A dilute three-dimensional Bose gas with four repulsive steps

Spinless bosons fill space, with ħ = mass = 1 and a pair potential v(r) that is 100 up to r = 0.2, 36 up to r = 0.3, 9 up to r = 0.8, 2.25 up to r = 1 and 0 beyond. We bound the ground-state energy per particle, e, in the thermodynamic limit, at the densities n = 0.0001, n = 2×10⁻⁷, n = 5×10⁻¹² and n = 5×10⁻¹⁶.

Bounds on e are rounded outwards (lower ones down, upper ones up), and the gaps between them come from the printed numbers. Each k² is rounded down.

Solve ∇²f = vf outwards, with sinh(κr)/r and cosh(κr)/r, κ = √v: κ = 10 gives f′/f = 5.373 at r = 0.2, κ = 6 gives f′/f = 3.716 at r = 0.3, κ = 3 gives f′/f = 1.873 at r = 0.8 and κ = 1.5 gives f′/f = 1.216 at r = 1. Matching 1 − a/r gives the scattering length a = 1.216/2.216 = 0.5487. Energies marked * are in units of the dilute limit, 2πna. The mean field would give e* ≤ 4.221.

Dyson's lemma. If −∇²f + vf = k²f has f > 0 and f′ ≥ 0 up to R, then integrating along rays in the other particles' Voronoi cells gives H ≥ k²X/2, where X counts the particles with a neighbour within R. The others form a packing, so their share is at most √2/(nR³) (Hales), and e ≥ k²(1 − share)/2.

From above, take such an f with f′(b) just above 0, scaled to 1 from b on. Its product over pairs has e = (n/2)∫g(v − ½∇²ln f) (Jackson–Feenberg). The bracket is nonnegative, and as f ≤ 1 the pair distribution obeys g ≤ f²/(1 − h)², with h = n∫(1 − f²). So e ≤ e₂/(1 − h)², where e₂ = (n/2)∫(f′² + vf²).

Quantity | n = 0.0001 | n = 2×10⁻⁷ | n = 5×10⁻¹² | n = 5×10⁻¹⁶
na³ | 0.0000165 | 3.30×10⁻⁸ | 8.26×10⁻¹³ | 8.26×10⁻¹⁷
R | 30 | 230 | 8800 | 190000
k² | 0.000063 | 1.35×10⁻⁷ | 2.41×10⁻¹² | 2.39×10⁻¹⁶
packed share | 0.5238 | 0.581 | 0.415 | 0.412
e* ≥ | 0.0435 | 0.0410 | 0.0408 | 0.0407
b | 10 | 80 | 3000 | 60000
h | 0.0142 | 0.00177 | 0.0000621 | 2.48×10⁻⁶
e₂* | 1.0697 | 1.0083 | 1.0002 | 1.0000
e* ≤ | 1.1008 | 1.0119 | 1.0004 | 1.0001

Cells (Lieb–Yngvason). In Neumann cells of side ℓ, keep a share η of the kinetic energy, with gap Δ = ηπ²/(2ℓ²), and turn the rest into UX, with U = (1 − η)k²/2. In the constant state |0⟩ of p particles, let q be the chance that a pair is within R, and q₀ ≤ 1 its value without walls. Then ⟨X⟩ ≥ x = p(q/q₀)(1 − (1 − q₀)^(p−1)), and counting pairs gives ⟨X²⟩/⟨X⟩ ≤ w = min(p, p(p − 1)q[2 + (p − 2)(4q₀ + (p − 3)q)]/x). Since X ≥ X|0⟩⟨0|X/⟨X⟩, the cell's energy Eₚ is at least the smaller root of E² − (Δ + Uw)E + ΔUx, and E₁ = 0. If Eₚ ≥ μp − c up to a p at which Eₚ ≥ μp, superadditivity extends that to all p, and e ≥ μ − c/(nℓ³). The tables show a few p, and their x, w and Eₚ* use unrounded inputs.

n = 0.0001: ℓ = 28, R = 12, k² = 0.00103 and η = 0.32 give Δ* = 5.84, U* = 1.02 and q = 0.1929. Take μ* = 0.2929.
p | 2 | 4 | 6
x | 0.3857 | 1.635 | 3.035
w | 2.000 | 4.000 | 6.000
Eₚ* | 0.3023 | 1.102 | 1.771
Eₚ* − μ*p | −0.2835 | −0.0696 | 0.0136
The worst of all p ≤ 6 is p = 1, so e* ≥ 0.2929 − 0.2929/2.1952, which certifies 0.159.

n = 2×10⁻⁷: ℓ = 270, R = 71, k² = 0.00000466 and η = 0.27 give Δ* = 26.5, U* = 2.47 and q = 0.05559. Take μ* = 0.5859.
p | 2 | 4 | 11 | 17
x | 0.1112 | 0.6176 | 4.393 | 8.915
w | 2.000 | 2.939 | 11.00 | 17.00
Eₚ* | 0.2329 | 1.242 | 6.033 | 9.968
Eₚ* − μ*p | −0.9389 | −1.1016 | −0.4119 | 0.0077
The worst of all p ≤ 17 is p = 4, so e* ≥ 0.5859 − 1.1016/3.9366, which certifies 0.306.

n = 5×10⁻¹²: ℓ = 15000, R = 1700, k² = 3.35×10⁻¹⁰ and η = 0.13 give Δ* = 165, U* = 8.45 and q = 0.005350. Take μ* = 1.195.
p | 2 | 8 | 17 | 34 | 50
x | 0.01070 | 0.2942 | 1.390 | 5.452 | 11.36
w | 2.000 | 2.349 | 3.652 | 8.904 | 17.58
Eₚ* | 0.08210 | 2.247 | 10.46 | 37.53 | 63.36
Eₚ* − μ*p | −2.3079 | −7.313 | −9.855 | −3.1 | 3.61
The worst of all p ≤ 50 is p = 17, so e* ≥ 1.195 − 9.855/16.875, which certifies 0.611.

n = 5×10⁻¹⁶: ℓ = 460000, R = 29000, k² = 6.74×10⁻¹⁴ and η = 0.056 give Δ* = 758, U* = 18.5 and q = 0.0009767. Take μ* = 1.578.
p | 2 | 24 | 49 | 115 | 181
x | 0.001953 | 0.5330 | 2.241 | 12.07 | 29.01
w | 2.000 | 2.573 | 4.416 | 15.73 | 37.15
Eₚ* | 0.03438 | 9.364 | 39.18 | 198.8 | 382.3
Eₚ* − μ*p | −3.12162 | −28.508 | −38.142 | 17.33 | 96.682
The worst of all p ≤ 181 is p = 49, so e* ≥ 1.578 − 38.142/48.668, which certifies 0.794.

Result | n = 0.0001 | n = 2×10⁻⁷ | n = 5×10⁻¹² | n = 5×10⁻¹⁶
e* ≥, cells reoptimized for Temple's Ux(Δ − Uw)/(Δ − Ux) | 0.138 | 0.271 | 0.601 | 0.791
best gap/upper bound | 86% | 70% | 39% | 21%